Casimir inequalities for the spin-(1, ½) Heisenberg cross-coupled ladder

Each cell n ∈ ℤ has spins aₙ and bₙ of lengths 1 and ½ (ħ = 1), and

H = Σₙ [2 (aₙ·aₙ₊₁ + bₙ·bₙ₊₁ + aₙ·bₙ₊₁ + bₙ·aₙ₊₁) + aₙ·bₙ].

Bound the ground-state energy per cell, e, in exact rationals by adding angular momenta.

Bounds and percentage ranges are rounded outwards (lower ends down, upper ends up), but a fraction's decimal after ≈ is rounded to the nearest. The gap and percentages come from the printed bounds.

Averaged over n, let x = ⟨aₙ·aₙ₊₁⟩, y = ⟨bₙ·bₙ₊₁⟩, z = ⟨aₙ·bₙ⟩ and u = ⟨aₙ·bₙ₊₁ + bₙ·aₙ₊₁⟩/2, so that e = 2x + 2y + z + 4u. A block here is two groups of spins, with one coupling inside each and one between them. The pairs in a group of total length A add up to [A(A + 1) − Σs(s + 1)]/2, and groups of lengths A ≥ B have a scalar product in [−B(A + 1), AB]. A block's lowest level, averaged over its images under the lattice's symmetries, is a linear inequality on the means, and a linear program combines these.

Single bonds give x ≥ −2, y ≥ −3/4, z ≥ −1 and u ≥ −1, so e ≥ −4 − 3/2 − 1 − 4 = −21/2 = −10.5.

Blocks of three spins:
- a₂·(a₁ + a₃) ≥ −1×(2 + 1), so x ≥ −3/2 (the last optimum had −2).
- (a₁ + b₁ + a₂)² ≥ 3/4 (spin ½ or more) puts its three pairs' sum at or above (3/4 − 2×2 − 3/4)/2, so x + z + u ≥ −2 (was −4).
- With a₂ + b₂ of length ½ or 3/2, 3 b₁·(a₂ + b₂) + a₂·b₂ is at least −9/4 − 1 = −13/4 or −15/4 + 1/2 = −13/4, so 3y + z + 3u ≥ −13/4 (was −25/4).
- b₂·(a₁ + a₃) ≥ −½×(2 + 1), so u ≥ −3/4 (was −1).
Then e = (5/3)x + (1/3)(x + z + u) + (2/3)(3y + z + 3u) + (5/3)u ≥ −5/2 − 2/3 − 13/6 − 5/4 = −79/12 ≈ −6.5833. An optimal point is x = −3/2, y = −5/12, z = 1/4, u = −3/4.

Blocks of four spins:
- With a₂ + b₂ of length ½ or 3/2, (a₁ + a₃)·(a₂ + b₂) + 2 a₂·b₂ is at least −3/2 − 2 = −7/2 or −9/2 + 1 = −7/2, so x + z + u ≥ −7/4 (was −2).
- a₂·(a₁ + b₁ + a₃) ≥ −1×(5/2 + 1), so 2x + u ≥ −7/2 (was −15/4).
- b₂·(a₁ + b₁ + a₃) ≥ −½×(5/2 + 1), so y + 2u ≥ −7/4 (was −23/12).
- b₂·(b₁ + a₃ + b₃) ≥ −½×(2 + 1), so 2y + u ≥ −3/2 (was −19/12).
Then e = (x + z + u) + (1/2)(2x + u) + (y + 2u) + (1/2)(2y + u) ≥ −7/4 − 7/4 − 7/4 − 3/4 = −6. An optimal point is x = −17/12, y = −5/12, z = 1/3, u = −2/3.

Blocks of five spins:
- With a₂ + b₂ of length ½ or 3/2, 3 (a₂ + b₂)·(a₁ + b₁ + a₃) + 7 a₂·b₂ is at least −21/4 − 7 = −49/4 or −63/4 + 7/2 = −49/4, so 6x + 3y + 7z + 9u ≥ −49/4 (was −161/12).
- a₂·(a₁ + b₁ + a₃ + b₃) ≥ −1×(3 + 1), so x + u ≥ −2 (was −25/12).
- b₂·(a₁ + b₁ + a₃ + b₃) ≥ −½×(3 + 1), so y + u ≥ −1 (was −13/12).
Then e = (1/7)(6x + 3y + 7z + 9u) + (8/7)(x + u) + (11/7)(y + u) ≥ −7/4 − 16/7 − 11/7 = −157/28 ≈ −5.6071. An optimal point is x = −5/4, y = −1/4, z = 11/28, u = −3/4.

Blocks of six spins:
- With a₂ + b₂ of length ½ or 3/2, 3 (a₂ + b₂)·(a₁ + b₁ + a₃ + b₃) + 8 a₂·b₂ is at least −6 − 8 = −14 or −18 + 4 = −14, so 3x + 3y + 4z + 6u ≥ −7 (was −52/7).
Then e = (1/4)(3x + 3y + 4z + 6u) + (5/4)(x + u) + (5/4)(y + u) ≥ −7/4 − 5/2 − 5/4 = −11/2 = −5.5. An optimal point is x = −3/2, y = −1/2, z = 1/2, u = −1/2.

All two-group blocks of up to six among seven consecutive spins (ordered a₁, b₁, a₂, …), with 10 unknowns, stay at −11/2.

From above, take products of blocks in which two groups at full length are coupled to their least total spin. The projection theorem gives the moments, and a bond between blocks has their product. Periods of 1, 2, 3 and 4 cells were searched.
- Single spins, repeated every two cells: point a₁, b₁ up and a₂, b₂ down. Then x = −1, y = −1/4, z = 1/2 and u = −1/2, so e ≤ −4.
- Pairs: nothing lower was found.
- Up to four spins, repeated every four cells: couple a₁ + b₁ + a₃ (spin 5/2) with b₂ to total spin 2, pointing up, so that, for example, ⟨b₁·b₂⟩ = −7/20, ⟨a₁·b₂⟩ = −7/10, ⟨bᶻ₁⟩ = 7/15, ⟨aᶻ₁⟩ = 14/15 and ⟨bᶻ₂⟩ = −1/3; couple a₂ + a₄ + b₄ (spin 5/2) with b₃ to total spin 2, pointing down, so that, for example, ⟨a₂·b₃⟩ = −7/10, ⟨b₃·b₄⟩ = −7/20, ⟨aᶻ₂⟩ = −14/15, ⟨bᶻ₄⟩ = −7/15 and ⟨bᶻ₃⟩ = 1/3. Then x = −196/225, y = (−2×7/20 − 1/9 − 49/225)/4 = −463/1800, z = (2×1/2 + 2×14/45)/4 = 73/180 and u = (−4×98/225 − 4×7/10)/8 = −511/900, so e ≤ −371/90 ≈ −4.1222.

Numerically, weighted clusters of 10 spins certify e ≥ −5.298 (2 s for the best cluster tried), and a matrix-product state of bond dimension 32 certifies e ≤ −5.155 (0.8 s). The gap between the rational bounds −11/2 and −371/90 is 1.378, about 27% of |e| ≈ 5.155. By the numerical bounds, the rational lower bound's own error is 14 to 26% of that gap.

The matrix-product state has x = −1.2568, y = −0.3142, z = 0.5000 and u = −0.6284 (uncertified). Its excess over −11/2, which includes its own error, is the sum of each inequality's slack times its multiplier:

inequality | slack | multiplier | product
3x + 3y + 4z + 6u ≥ −7 | 0.5166 | 1/4 | 0.1292
x + u ≥ −2 | 0.1148 | 5/4 | 0.1435
y + u ≥ −1 | 0.0574 | 5/4 | 0.0718

These products, from the rounded means, add up to 0.3445.

With coupling J on the x, y and u bonds, e = Jx + Jy + z + 2Ju. Other blocks then matter too:
- With a₁ + a₂ + b₂ of length ½, 3/2 or 5/2, 3 b₁·(a₁ + a₂ + b₂) + a₁·a₂ + a₁·b₂ + a₂·b₂ is at least −9/4 − 2 = −17/4, −15/4 − 1/2 = −17/4 or −21/4 + 2 = −13/4, so x + 3y + 4z + 4u ≥ −17/4.

J | optimal x, y, z, u | e ≥
0 to 1/2 | −2/3, 1/4, −1, −1/12 | −1 − (7/12)J
1/2 to 3/4 | −2/3, 1/4, −3/8, −17/24 | −3/8 − (11/6)J
3/4 to 4 | −3/2, −1/2, 1/2, −1/2 | 1/2 − 3J